Seven quantum particles joined as a network of 16 bonds: bounds from springs

Seven distinguishable particles of mass 1 move in the two-dimensional continuum at zero total momentum. They are bonded along 14, 15, 16, 17, 24, 25, 26, 27, 36, 37, 45, 46, 47, 56, 57, 67, and H = Σpᵢ²/2mᵢ + Σ_bonds v(r), with ħ = 1. Bound the ground-state energy E for v = −1/r and v = r^(3/2).

Bounds are rounded outwards (lower ones down, upper ones up), and the constants in their formulas in the safe direction. Percentages come from the printed numbers.

If the kinetic energy is at least Σap², with each p conjugate to its bond, then E is at least the sum of the lowest levels e(a) of ap² + v. The naive split divides each particle's 1/2m equally among its bonds. Any springs kr²/2 on the bonds give a split that wastes nothing: if their ground state has ⟨r²⟩ = D on a bond, then a = kD²/2 and p = Σₗ⟨rₗ·r⟩pₗ/⟨r²⟩ (optimized Hall–Post). In the tables D, a and e are rounded down in turn, and sums count each bond of a row. For k = 1 the normal modes' z = ω² solve (z − 2)(z − 4)(z − 6)²(z − 7)² = 0, and are 2, 4, 6, 6, 7, 7, so Σω = ΣD ≈ 13.60.
bonds | naive a | D | a
14, 15, 24, 25 | 1/8 + 1/10 = 9/40 | 0.862372 | 0.371842
16, 17, 26, 27 | 1/8 + 1/12 = 5/24 | 0.840974 | 0.353618
36, 37 | 1/4 + 1/12 = 1/3 | 1.019242 | 0.519427
45 | 1/10 + 1/10 = 1/5 | 0.816496 | 0.333332
46, 47, 56, 57 | 1/10 + 1/12 = 11/60 | 0.795098 | 0.316090
67 | 1/12 + 1/12 = 1/6 | 0.755928 | 0.285713

For v = −1/r, scaling gives e(a) = −1/a. The best springs obey k ∝ 1/D^(3/2), solved by iteration (0.06 s) and rounded.
bond | naive e | e at k = 1 | tuned k | D | a | e
14 (×4) | −4.445 | −2.690 | 0.82 | 0.9343 | 0.3578 | −2.795
16 (×4) | −4.800 | −2.828 | 0.84 | 0.9164 | 0.3527 | −2.836
36 (×2) | −3.000 | −1.926 | 0.41 | 1.4822 | 0.4503 | −2.221
45 | −5.000 | −3.001 | 0.92 | 0.8622 | 0.3419 | −2.925
46 (×4) | −5.455 | −3.164 | 0.95 | 0.8439 | 0.3382 | −2.957
67 | −6.000 | −3.501 | 1 | 0.8171 | 0.3338 | −2.996
Summing over bonds gives E ≥ −75.800 (naive), −45.082 (k = 1) and −44.715 (tuned k). Parabolas α + 3.37 kr²/2 that touch v lie above it, so envelope theory gives Σα + Σω ≤ −33.527 + 12.177 × √3.37, and E ≤ −11.172. A Gaussian with variances sD has ⟨H⟩ ≤ 3.0442/s − 20.675/√s, so E ≤ −35.104 at s = 0.0867. Write it as exp(−ρ²/4s). Any function of this hyperradius ρ sees at most −1.0148∇² − 67.032/ρ in 12 dimensions, the operator that reproduces those terms, so E ≤ −36.593.
Thus −44.715 ≤ E ≤ −36.593. Relative to the best upper bound, the three splits fall short by 107%, 23% and 22%, and the envelope misses by 69%. Tuning the springs closes 4% of the gap left at k = 1.

For v = r^(3/2), scaling gives e(a) ≥ 1.88446 a^(3/7). The best springs obey k ∝ 1/D^(1/4), solved by iteration (0.06 s) and rounded.
bond | naive e | e at k = 1 | tuned k | D | a | e
14 (×4) | 0.994 | 1.233260 | 0.97 | 0.873841 | 0.370345 | 1.231130
16 (×4) | 0.962 | 1.206984 | 0.97 | 0.852717 | 0.352656 | 1.205576
36 (×2) | 1.176 | 1.423209 | 0.92 | 1.055798 | 0.512766 | 1.415358
45 | 0.945 | 1.176808 | 0.98 | 0.824786 | 0.333333 | 1.176809
46 (×4) | 0.910 | 1.150323 | 0.99 | 0.803009 | 0.319187 | 1.155140
67 | 0.874 | 1.101574 | 1 | 0.764719 | 0.292397 | 1.112546
Summing over bonds gives E ≥ 15.635 (naive), 19.487068 (k = 1) and 19.487455 (tuned k). Parabolas α + 1.72 kr²/2 that touch v lie above it, so envelope theory gives Σα + Σω ≤ 2.905 + 13.395 × √1.72, and E ≤ 20.473. A Gaussian with variances sD has ⟨H⟩ ≤ 3.34867/s + 22.1406 s^(3/4), so E ≤ 19.508 at s = 0.401. Functions of its hyperradius see at most −1.11623∇² + 3.48731 ρ^(3/2) in 12 dimensions, so E ≤ 19.503.
Thus 19.487455 ≤ E ≤ 19.503. Relative to the best upper bound, the three splits fall short by 20%, 0.082% and 0.080%, and the envelope misses by 5.0%. Tuning the springs closes 2% of the gap left at k = 1.